Stability against breakup of a negative biexciton with hole masses 1.5 and 1 and electron masses 3, 3 and 1.5

Five point charges move in continuous three-dimensional space, with H = Σ pᵢ²/2mᵢ + Σᵢ<ⱼ qᵢqⱼ/rᵢⱼ and ħ = 1. Particles 1 to 5 have charges −1, −1, +1, −1, +1 and masses 3, 3, 1.5, 1.5, 1. E is the bottom of the spectrum, at zero total momentum, with identical particles symmetric in space. Labels such as 13 name groups of particles. Is there a bound state, and by how much?

All bounds are rounded outwards (lower ones down, upper ones up). Percentages come from the printed numbers and, except the first trial function's, are rounded down.

By the HVZ theorem the continuum starts at the lowest breakup into two fragments. A trial energy proves binding only against lower bounds on those. A fragment with no attraction counts as 0, and a pair with attraction −g/r and ν = 1/mᵢ + 1/mⱼ has −g²/(2ν). Triples are bounded below by a verified local energy (Barta) or by their pairs, and quadruples by a splitting into triples. Upper bounds come from Gaussians or from their own breakups. Rounded outwards:
13, 23: g = 1, ν = 1, energy −0.5
15, 25: g = 1, ν = 4/3, energy −0.375
34: g = 1, ν = 4/3, energy −0.375
45: g = 1, ν = 5/3, energy −0.3
123: [−0.53174, −0.52902], at least 5.8% below its pair 13
125: [−0.40201, −0.40026], at least 6.7% below its pair 15
134, 234: [−0.50092, −0.50000], not shown to be below its pair 13
135, 235: [−0.50085, −0.50000], not shown to be below its pair 13
145, 245: [−0.37725, −0.37521], at least 0.056% below its pair 15
345: [−0.37618, −0.37500], not shown to be below its pair 34
1234: [−0.69378, −0.52902]
1235: [−1.03432, −0.91025]
1245: [−0.53816, −0.40026]
1345, 2345: [−0.90795, −0.80855]

The breakups, up to symmetry, are:
fragments | their charges | energy
1235 + 4 | 0, −1 | [−1.03432, −0.91025]
145 + 23 | −1, 0 | [−0.87725, −0.87521]
134 + 25 | −1, 0 | [−0.87592, −0.87500]
123 + 45 | −1, 0 | [−0.83174, −0.82902]
1345 + 2 | 0, −1 | [−0.90795, −0.80855]
125 + 34 | −1, 0 | [−0.77701, −0.77526]
1234 + 5 | −2, +1 | [−0.69378, −0.52902]
135 + 24 | +1, −2 | [−0.50085, −0.50000]
1245 + 3 | −2, +1 | [−0.53816, −0.40026]
345 + 12 | +1, −2 | [−0.37618, −0.37500]
124 + 35 | −3, +2 | 0
The lowest is 1235 + 4.

A first trial function is exp(−Σ aᵢⱼrᵢⱼ²), with a₁₃ = a₂₃ = 0.13, a₁₅ = a₂₅ = 0.065, a₃₄ = 0.0011, a₄₅ = 6.9×10⁻⁴ and the rest zero. Its kinetic energy is (3/2)Σaν ≈ (3/2)(2 × 0.13 × 1 + 2 × 0.065 × 4/3 + 0.0011 × 4/3 + 6.9×10⁻⁴ × 5/3) ≈ 0.654. Each ⟨1/r⟩ is √(8/(πΩ)), where Ω is the pair's resistance in a network of conductances aᵢⱼ: Ω₁₂ = 10.26, Ω₁₃ = Ω₂₃ = 6.404, Ω₁₄ = Ω₂₄ = 563.8, Ω₁₅ = Ω₂₅ = 10.23, Ω₃₄ = 560.4, Ω₃₅ = 11.48, Ω₄₅ = 563.0. The potential energy is 0.4982 − 2 × 0.6306 + 2 × 0.06721 − 2 × 0.4989 − 0.06741 + 0.4710 − 0.06725 ≈ −1.290. The total, about −0.636, is 39% short of −1.03432.

Sums of such Gaussians, symmetrized and with every aᵢⱼ locally optimized as a random search adds terms, under a growing cap on their widths, give in ball arithmetic the upper bounds U. Margins are relative, and rounded down.
Gaussians | U | margin below −1.03432 | below −0.91025 (no proof) | seconds
1 | −0.742 | −28.3% | −18.5% | 0.2
4 | −0.864 | −16.5% | −5.09% | 0.5
12 | −0.900 | −13.0% | −1.13% | 1.5
35 | −0.90905 | −12.2% | −0.132% | 2.9
100 | −0.92100 | −11.0% | 1.18% | 7.3
300 | −0.92271 | −10.8% | 1.36% | 31

The best U is 0.012 below the fragments' own upper bound, but two upper bounds prove nothing. Binding stays unproved until 1235 + 4 can be shown to lie above −0.92271. A separate splitting of H into triples gives E ≥ −1.4101, so the binding energy is at most 0.500.

In the last trial state (⟨1/r⟩ is rounded so as to raise the energy, and ⟨r⟩ is uncertified):
pairs | qᵢqⱼ | ⟨1/r⟩ | ⟨r⟩ | ⟨r⟩ of the pair alone
12 | +1 | 0.39284 | 3.23 | –
13, 23 | −1 | 0.69331 | 2.40 | 1.50
14, 24 | +1 | 0.24683 | 5.46 | –
15, 25 | −1 | 0.54463 | 2.85 | 2.00
34 | −1 | 0.31305 | 5.15 | 2.00
35 | +1 | 0.38425 | 3.41 | –
45 | −1 | 0.32721 | 5.03 | 2.50